Effective mass along ∇x from the ground state's density, in a body-centred orthorhombic lattice with space group Imma

In the infinite continuum, H = −∇² + (∇²√ρ)/√ρ has ground state √ρ, where

ρ = 1 + 0.4 C₁ − 0.4 C₂
C₁ = cos x cos z
C₂ = sin y sin z

The coordinates are the phases of the reciprocal basis vectors, in which ∇² = ∂x² + 1.5∂y² + 2∂z². For small k along ∇x the lowest band is φ|k|². Bound φ = m/m*, which is also a mean-field condensate's superfluid fraction at this density.

Bounds are rounded outwards (lower ones down, upper ones up). Percentages come from the printed numbers.

For periodic u, the state √ρ exp(iκ(x + u)) has energy κ²J, where J = ⟨ρ|∇(x + u)|²⟩ is a mean over the cell. The best u is exact to order κ², so φ = min J. Subdividing the cell proves 0.43 ≤ ρ ≤ 1.57, so φ ≥ 0.43. By Cauchy–Schwarz, any conserved current also gives a lower bound. A uniform one gives φ ≥ 1/⟨1/ρ⟩ ≥ 0.91, and straight streamlines (Leggett) the mean of each line's harmonic mean, φ ≥ 0.95. At fixed x, ρ averages to 1, so no u(x) improves on φ ≤ 1.

Any u has a residual r = ∇·ρ∇(x + u), and correcting it would lower J by exactly ⟨r (−∇·ρ∇)⁻¹ r⟩. Replacing ρ there by its extremes puts the minimum between J − R/0.43 and J − R/1.57, where R = ⟨r (−∇²)⁻¹ r⟩. These four waves are needed, with −∇²f = tf:

wave | t | mean square
f₁ = sin x cos z | 3 | 1/4
f₂ = sin 2x | 4 | 1/2
f₃ = sin x sin y sin 2z | 10.5 | 1/8
f₄ = sin 2x cos 2z | 12 | 1/4

∇x·∇C₁ = −f₁ and ∇x·∇C₂ = 0. So u = 0 has r = −0.4 f₁ and R = 0.4²×(1/4)/3 ≈ 0.013333, giving 0.968 ≤ φ ≤ 0.992. Next vary u in f₁.

−∇·(C₁∇f₁) = (1/2) f₂ + (3/2) f₄
−∇·(C₂∇f₁) = (5/2) f₃

With coefficient c₁, J = 1 + 0.2 c₁ + 0.75 c₁². Near its minimum, u = −0.13 f₁ has J ≈ 0.986675 and
r = −0.01 f₁ + 0.026 f₂ − 0.13 f₃ + 0.078 f₄.
Then R ≈ 0.000421 (48% from f₃, 30% from f₄, 20% from f₂ and the rest from f₁), so 0.98569 ≤ φ ≤ 0.98641. The best u has the symmetry of ∇x·∇ρ, and all such waves up to a cutoff give:

symmetrized waves in u | J ≤ | φ ≥ | φ ≤ | width/(1 − φ) | time
1 with t ≤ 3 | 0.98667 | 0.98565 | 0.98640 | 5.4% | 4 ms
3 with t ≤ 7.5 | 0.98658 | 0.98575 | 0.98636 | 4.4% | 4 ms
7 with t ≤ 11 | 0.98635 | 0.98601 | 0.98626 | 1.8% | 1 ms
16 with t ≤ 22 | 0.986209 | 0.986176 | 0.986200 | 0.17% | 0.8 ms
37 with t ≤ 36 | 0.98619372 | 0.98619244 | 0.98619337 | 0.0067% | 3 ms
85 with t ≤ 67.5 | 0.98619311 | 0.98619309 | 0.98619311 | 0.00014% | 2 ms

So 1.01400018 ≤ m*/m ≤ 1.01400021. Second order in ρ − 1 gives 1 − 0.013333, which is provably too high, by about 3.4% of 1 − φ. Along ∇y, φ lies in [0.9821, 0.9822], so that direction is heavier. Along ∇z, φ lies in [0.9481, 0.9482], so that direction is heavier.

Changing the modulation gives:

ρ | second order | certified φ
1 + 0.2 C₁ − 0.2 C₂ | 0.9967 | [0.9966, 0.9967]
1 − 0.4 C₂ | 1 | 1
1 + 0.4 C₁ | 0.9867 | [0.9864, 0.9865]